Two-electron density-matrix bounds for methyl azide (CH₃NNN), (8e, 8o)

The model geometry is Cs, with these bond lengths in Å: C–N1 1.43; N1–N2 1.22; N2–N3 1.13; C–H1, C–H2 1.10; C–H3 1.09. Angles: N1–N2–N3 180°, N2–N1–C 122°, H3–C–N1 108°, H1–C–N1 112°. Dihedrals: H1–C–N1–N2 −61°, N2–N1–C–H3 180°. H is the Coulomb Hamiltonian of 8 electrons in the 8 natural orbitals of a ¹A′ CASSCF/def2-SVP solution, with 11 inner orbitals (9 a′, 2 a″) kept full. This finite model is defined by its integrals in double precision, and its lower bounds say nothing about the continuum.

Orbitals (Cs labels; main atomic weights):
1 (a′): σ(N1–N2); N1 2p 42%, N2 2s 36%
2 (a′): σ(N2–N3); N3 2p 47%, N2 2p 36%
3 (a″): π(N2–N3); N3 2p 60%, N2 2p 32%
4 (a′): π(N2–N3); N3 2p 50%, N2 2p 46%
5 (a′): π*(N2–N3); N3 2p 49%, N2 2p 41%
6 (a″): π*(N–N); N2 2p 41%, N3 2p 38%
7 (a′): σ*(N2–N3); N2 2s 40%, N3 2p 30%
8 (a′): σ*(N1–N2); N2 2p 32%, N1 2p 31%, N1 2s 16%

The determinant Φ with occupations |22220000⟩ lies at −202.7009 hartree. E is H's lowest singlet eigenvalue, in millihartree (mEh) from there, and −E will be called the correlation energy. How closely does each positivity condition bound E, and what does it forbid?

Energy bounds are rounded outwards (lower ones down, upper ones up). The gaps and percentages that follow come from the printed numbers, and are rounded down where marked ≥.

⟨H⟩ is linear in the one- and two-electron density matrices (the moments), so its minimum under conditions that every state obeys is a lower bound, here certified in interval arithmetic. The minimizing moments are called the optimum. With annihilators a, occupations n = a†a and their total N, ⟨B†B⟩ ≥ 0 for any linear combination B of monomials aa (D), a†a† (Q) or a†a (G). For aaa (T1) or a†aa (T2), the three-electron terms cancel in ⟨B†B + BB†⟩ ≥ 0. The moments are spin-invariant, and obey the sum rules ⟨X(N − 8)⟩ = ⟨XS_z⟩ = 0 for X = 1 or a†a. So the 8 electrons form 10 singlet and 18 triplet pairs, as do the 8 holes. The 616 distinct moments fill blocks of these sizes.
operators | A′ | A″
D, Q, spin 0 | 24 | 12
D, Q, spin 1 | 16 | 12
G, spin 0 | 40 | 24
G, spin 1 | 40 | 24
T1, spin 1/2 | 94 | 74
T1, spin 3/2 | 26 | 30
T2, spin 1/2 | 288 | 224
T2, spin 3/2 | 120 | 104

H couples Φ by V = 266 mEh to a function with occupations |22111100⟩ that lies Δ = 1315 above it, so those two alone reach about Δ/2 − √(V² + Δ²/4) = −52. Full CI (924 ¹A′ functions) gives a state Ψ with the leading weights |22220000⟩ 0.928, |22111100⟩ 0.018, |22202000⟩ 0.016, |22020200⟩ 0.013, |21211010⟩ 0.0056, |21120110⟩ 0.0055 and occupations 1.988, 1.980, 1.945, 1.938, 0.063, 0.055, 0.022, 0.010. Ψ proves E ≤ −152.080 and is numerically exact, so a lower bound's gap to that is its own slack. Among cheaper upper bounds, CISD (87 functions) gives −141.5, CISDT (299 functions) gives −141.9 and CISDTQ (625 functions) gives −151.82.

In the ladder, Pauli caps each spin orbital at one electron. An eigenvalue is the least value of a condition's mean square over B with coefficients of norm 1, and the last column has those below −10⁻⁵ of the next two conditions, at each optimum.
conditions | E ≥ | gap | gap over −E | seconds | eigenvalues
D | −5642 | 5489.92 | 3610% | 0.1 | Q −3.0, G −12
D+Pauli | −3177 | 3024.92 | 1989% | 0.1 | Q −1.0, G −5.7
DQ | −915 | 762.92 | 502% | 0.1 | G −1.4, T1 −0.28
DG | −171.72 | 19.64 | 13% | 0.3 | Q −0.041, T1 −0.039
DQG | −165.59 | 13.51 | 8.9% | 0.2 | T1 −0.0058, T2 −0.0075
DQG+T1 | −157.70 | 5.62 | 3.7% | 0.6 | T2 −0.0020
DQG+T2 | −152.986 | 0.906 | 0.60% | 5.7 | –
DQG+T1+T2 | −152.986 | 0.906 | 0.60% | 6.5 | –

D alone lets orbital 1 [σ(N1–N2)] hold 3.91 electrons, and Pauli closes 45% of the D gap.

The D+Pauli optimum violates Q, for example on orbital 1 [σ(N1–N2)]. For B = a†₁↑a†₁↓, B†B = (1−n₁↑)(1−n₁↓) = 1 − n₁↑ − n₁↓ + n₁↑n₁↓ has the mean 0.004 in Ψ, but −0.691 in that optimum. In all, Q closes 75% of the D+Pauli gap. Imposing this inequality alone gives E ≥ −3006, or 7.6% of the gain from Q.

The DQ optimum violates G, for example on orbitals 3, 4 [π(N2–N3)]. For B = a†₄↑a₃↑, B†B = n₃↑(1−n₄↑) = n₃↑ − n₃↑n₄↑ has the mean 0.027 in Ψ, but −0.074 in that optimum. In all, G closes 98% of the DQ gap. Imposing this inequality alone gives E ≥ −902, or 1.7% of the gain from G. All of G on these 2 orbitals gives E ≥ −901, or 1.9% of that gain.

The DG optimum violates Q, for example on orbitals 3 [π(N2–N3)] and 6 [π*(N–N)]. Take B₁ = a†₆↑a†₆↓ and B₂ = a†₃↑a†₃↓.
rounded mean of | Ψ | DG
B₁†B₁ = (1−n₆↑)(1−n₆↓) = 1 − n₆↑ − n₆↓ + n₆↑n₆↓ | 0.960 | 0.958
B₂†B₂ = (1−n₃↑)(1−n₃↓) = 1 − n₃↑ − n₃↓ + n₃↑n₃↓ | 0.015 | 0.013
B₁†B₂ = a₆↓a₆↑a†₃↑a†₃↓ = a†₃↑a†₃↓a₆↓a₆↑ | −0.116 | −0.133
In the last column the cross term's size exceeds the Cauchy–Schwarz limit √(0.958×0.013) = 0.112. For B = B₁ + 6B₂, ⟨B†B⟩ = 0.958 + 36×0.013 − 12×0.133 = −0.170, against 0.108 in Ψ. In all, Q closes 31% of the DG gap. Imposing this 2×2 block alone gives E ≥ −171.57, or 2.4% of the gain from Q. All of Q on these 2 orbitals gives E ≥ −171.57, or 2.4% of that gain.

The DQG optimum violates T1, for example on orbitals 1 [σ(N1–N2)], 2 [σ(N2–N3)], 7 [σ*(N2–N3)] and 8 [σ*(N1–N2)]. Take B₁ = a₈↑a₇↑a₁↑ and B₂ = a₈↑a₇↑a₂↑ (braces are anticommutators).
rounded mean of | Ψ | DQG
{B₁†, B₁} = n₁↑n₇↑n₈↑ + (1−n₁↑)(1−n₇↑)(1−n₈↑) = 1 − n₁↑ − n₇↑ − n₈↑ + n₁↑n₇↑ + n₁↑n₈↑ + n₇↑n₈↑ | 0.0012 | 0.0017
{B₂†, B₂} = n₂↑n₇↑n₈↑ + (1−n₂↑)(1−n₇↑)(1−n₈↑) | 0.0008 | −0.0002
{B₁†, B₂} = [n₇↑n₈↑ − (1−n₇↑)(1−n₈↑)]a†₁↑a₂↑ = −(1 − n₇↑ − n₈↑)a†₁↑a₂↑ | 0.0006 | 0.0019
The last column's −0.0002 for B₂ is already impossible, and the cross term makes it worse. For B = B₁ − B₂, ⟨B†B + BB†⟩ = 0.0017 − 0.0002 − 2×0.0019 = −0.0023, against 0.0008 in Ψ. In all, T1 closes 58% of the DQG gap. Imposing this 2×2 block alone gives E ≥ −165.25, or 4.3% of the gain from T1. All of T1 on these 4 orbitals gives E ≥ −164.45, or 14% of that gain.

The DQG optimum violates T2, for example on orbitals 3 [π(N2–N3)], 5 [π*(N2–N3)] and 6 [π*(N–N)]. Take B₁ = a†₅↓a₆↑a₃↓ and B₂ = a†₅↑a₆↑a₃↑.
rounded mean of | Ψ | DQG
{B₁†, B₁} = n₃↓(1−n₅↓)n₆↑ + (1−n₃↓)n₅↓(1−n₆↑) = n₅↓ − n₃↓n₅↓ + n₃↓n₆↑ − n₅↓n₆↑ | 0.0087 | 0.0055
{B₂†, B₂} = n₃↑(1−n₅↑)n₆↑ + (1−n₃↑)n₅↑(1−n₆↑) | 0.0027 | 0.0019
{B₁†, B₂} = −[n₆↑ + (1−n₆↑)]a†₃↓a†₅↑a₅↓a₃↑ = −a†₃↓a†₅↑a₅↓a₃↑ | −0.0027 | −0.0043
In the last column the cross term's size exceeds the Cauchy–Schwarz limit √(0.0055×0.0019) = 0.0032. For B = B₁ + B₂, ⟨B†B + BB†⟩ = 0.0055 + 0.0019 − 2×0.0043 = −0.0012, against 0.0060 in Ψ. In all, T2 closes 93% of the DQG gap. Imposing this 2×2 block alone gives E ≥ −165.57, or 0.2% of the gain from T2. All of T2 on these 3 orbitals gives E ≥ −165.56, or 0.2% of that gain.

T2 closes 84% of the DQG+T1 gap. Its eigenvalue −0.0020 at that optimum belongs to B = 0.56 n₆↑a₃↑ − 0.35 a†₅↑a₆↑a₄↑ + 0.29 n₆↓a₃↑ + 0.27 a†₆↓a₆↑a₃↓ − 0.20 a†₅↓a₆↑a₄↓ + …

The optima's moments, here and above, are uncertified. In this selection, n with no arrow counts both spins, and S is an orbital's spin.
rounded mean of | Ψ | DQG+T1+T2 | DQG+T1 | DQG | DQ
n₁ | 1.988 | 1.988 | 1.987 | 1.984 | 1.885
n₂ | 1.980 | 1.980 | 1.978 | 1.978 | 1.749
n₃ | 1.945 | 1.943 | 1.940 | 1.938 | 1.747
n₄ | 1.938 | 1.936 | 1.933 | 1.930 | 1.749
n₅ | 0.063 | 0.064 | 0.068 | 0.071 | 0.251
n₆ | 0.055 | 0.057 | 0.060 | 0.063 | 0.253
n₇ | 0.022 | 0.022 | 0.024 | 0.024 | 0.245
n₈ | 0.010 | 0.010 | 0.010 | 0.014 | 0.121
a†₅↑a†₅↓a₄↓a₄↑ | −0.127 | −0.128 | −0.131 | −0.131 | −0.347
a†₆↑a†₆↓a₃↓a₃↑ | −0.116 | −0.117 | −0.120 | −0.120 | −0.355
a†₈↑a†₈↓a₁↓a₁↑ | −0.045 | −0.045 | −0.046 | −0.055 | −0.078
S₄·S₅ | −0.016 | −0.015 | −0.016 | −0.016 | 0.000
S₃·S₆ | −0.015 | −0.015 | −0.017 | −0.016 | −0.005

So −152.986 ≤ E ≤ −152.080. CISD provably holds at least 141.5/165.59 ≥ 85.4% of the correlation energy by DQG, and 141.5/152.986 ≥ 92.4% by DQG+T1+T2.